Li²⁺ in a spherical cavity: hypervirial bounds

In atomic units, H = −½∇² − 3/r acts in the 3D continuum region r < 1.5, with ψ = 0 at r = 1.5. Use moments of the density to locate E, the lowest level with ℓ = 1, and its force on the wall at r = R = 1.5, meaning −∂E/∂R at fixed potential. Levels are counted within that sector.

Bounds, including intermediate ones, are rounded outwards (lower ones down, upper ones up), and the e at which the search starts is rounded down. Gaps come from the printed numbers.

With r = 1.5x and e = 4.5E, u = r × (radial function) obeys −u″ + Qu = eu, where Q = 2/x² − 9/x. Let ∫u² dx = 1 and w = u′(1)². For g(0) = 0, the commutator with g∂ + ∂g gives ⟨Dg⟩ = g(1)w, where Dg = ½g‴ + 2(e − Q)g′ − Q′g. So
  g = x: w = 2e + 9⟨1/x⟩
  g = x²: w = 4e⟨x⟩ − 4⟨1/x⟩ + 27
  g = x³: w = 6e⟨x²⟩ − 5 + 45⟨x⟩
  g = x⁴: w = 8e⟨x³⟩ + 63⟨x²⟩
  g = x⁵: w = 10e⟨x⁴⟩ + 14⟨x²⟩ + 81⟨x³⟩
  g = x⁶: w = 12e⟨x⁵⟩ + 40⟨x³⟩ + 99⟨x⁴⟩
  g = x⁷: w = 14e⟨x⁶⟩ + 81⟨x⁴⟩ + 117⟨x⁵⟩
If Dg > 0 inside and g(1) ≤ 0, the two sides have opposite signs, so no level has that e. Dg is linear in e, so checking two energies excludes all between. The windows below are placed knowing the levels, from local-energy bounds.

Removing the wall at r = 1.5 lowers every level, to the Coulomb level n = 1 + 1 = 2, so E ≥ −3²/(2·2²) = −1.125. The search therefore starts at e = −6.

g = 3x − 11x² + 11x³ − 3x⁴ has g(1) = 0 and
  x·Dg = e(6x − 44x² + 66x³ − 24x⁴) + 71 − 352x + 495x² − 189x³.
At e = −6 that is 71 − 388x + 759x² − 585x³ + 144x⁴, which stays above 0.9 on 0 < x < 1, coming closest near x = 1.
At e = −4 that is 71 − 376x + 671x² − 453x³ + 96x⁴, which stays above 0.1 on 0 < x < 1, coming closest near x = 0.49.
This excludes −6 ≤ e ≤ −4.

g = x + x² − 9x³ + 10x⁴ − 3x⁵ has g(1) = 0 and
  x·Dg = e(2x + 4x² − 54x³ + 80x⁴ − 30x⁵) + 5 + 72x − 405x² + 588x³ − 243x⁴.
At e = −4 that is 5 + 64x − 421x² + 804x³ − 563x⁴ + 120x⁵, which stays above 0.8 on 0 < x < 1, coming closest near x = 0.49.
At e = −3 that is 5 + 66x − 417x² + 750x³ − 483x⁴ + 90x⁵, which stays above 0.11 on 0 < x < 1, coming closest near x = 0.51.
This excludes −4 ≤ e ≤ −3.

g = x + 2x² − 118x³ + 503x⁴ − 826x⁵ + 598x⁶ − 160x⁷ has g(1) = 0 and
  x·Dg = e(2x + 8x² − 708x³ + 4024x⁴ − 8260x⁵ + 7176x⁶ − 2240x⁷) + 1 + 644x − 5310x² + 20125x³ − 42986x⁴ + 46242x⁵ − 18720x⁶.
At e = 11 that is 1 + 666x − 5222x² + 12337x³ + 1278x⁴ − 44618x⁵ + 60216x⁶ − 24640x⁷, which stays above 0.29 on 0 < x < 1, coming closest near x = 0.64.
At e = 18 that is 1 + 680x − 5166x² + 7381x³ + 29446x⁴ − 102438x⁵ + 110448x⁶ − 40320x⁷, which stays above 0.61 on 0 < x < 1, coming closest near x = 0.30.
This excludes 11 ≤ e ≤ 18.

Local-energy bounds show that the lowest level is the only one between e = −3 and 11, with the next Δ ≈ 35.4 higher. For each degree of g, linear programs extend chains of excluded windows inwards from those two values until the steps become small, each aimed part of the way to the known level and checked exactly. On what is left, any g with g(1) = 1 puts w between the extremes of Dg.
degree | new windows | e ≥ | e ≤ | gap/Δ | w ≥ | w ≤ | seconds
4 | 0 | −3 | 11 | 0.40 | 12 | 43 | 0.06
6 | 3 | −1 | 11 | 0.34 | 17 | 43 | 0.1
8 | 14 | 2.36 | 2.72 | 0.010 | 23.68 | 24.40 | 0.3
10 | 31 | 2.492 | 2.544 | 0.0015 | 23.93 | 24.05 | 0.8
12 | 10 | 2.502 | 2.517 | 4.2e-4 | 23.959 | 23.989 | 0.5
14 | 10 | 2.5049 | 2.5078 | 8.2e-5 | 23.9648 | 23.9707 | 0.6
The best of these give 0.55664 ≤ E ≤ 0.55729, and the force w/(2R³) = w/6.75 lies between 3.55034 and 3.55122.

The eigenfunction has e ≈ 2.51, ⟨1/x⟩ ≈ 2.106, ⟨x⟩ ≈ 0.5379 and ⟨x²⟩ ≈ 0.3168 (uncertified), so the first relation reads w ≈ 5.02 + 18.95 ≈ 24.0.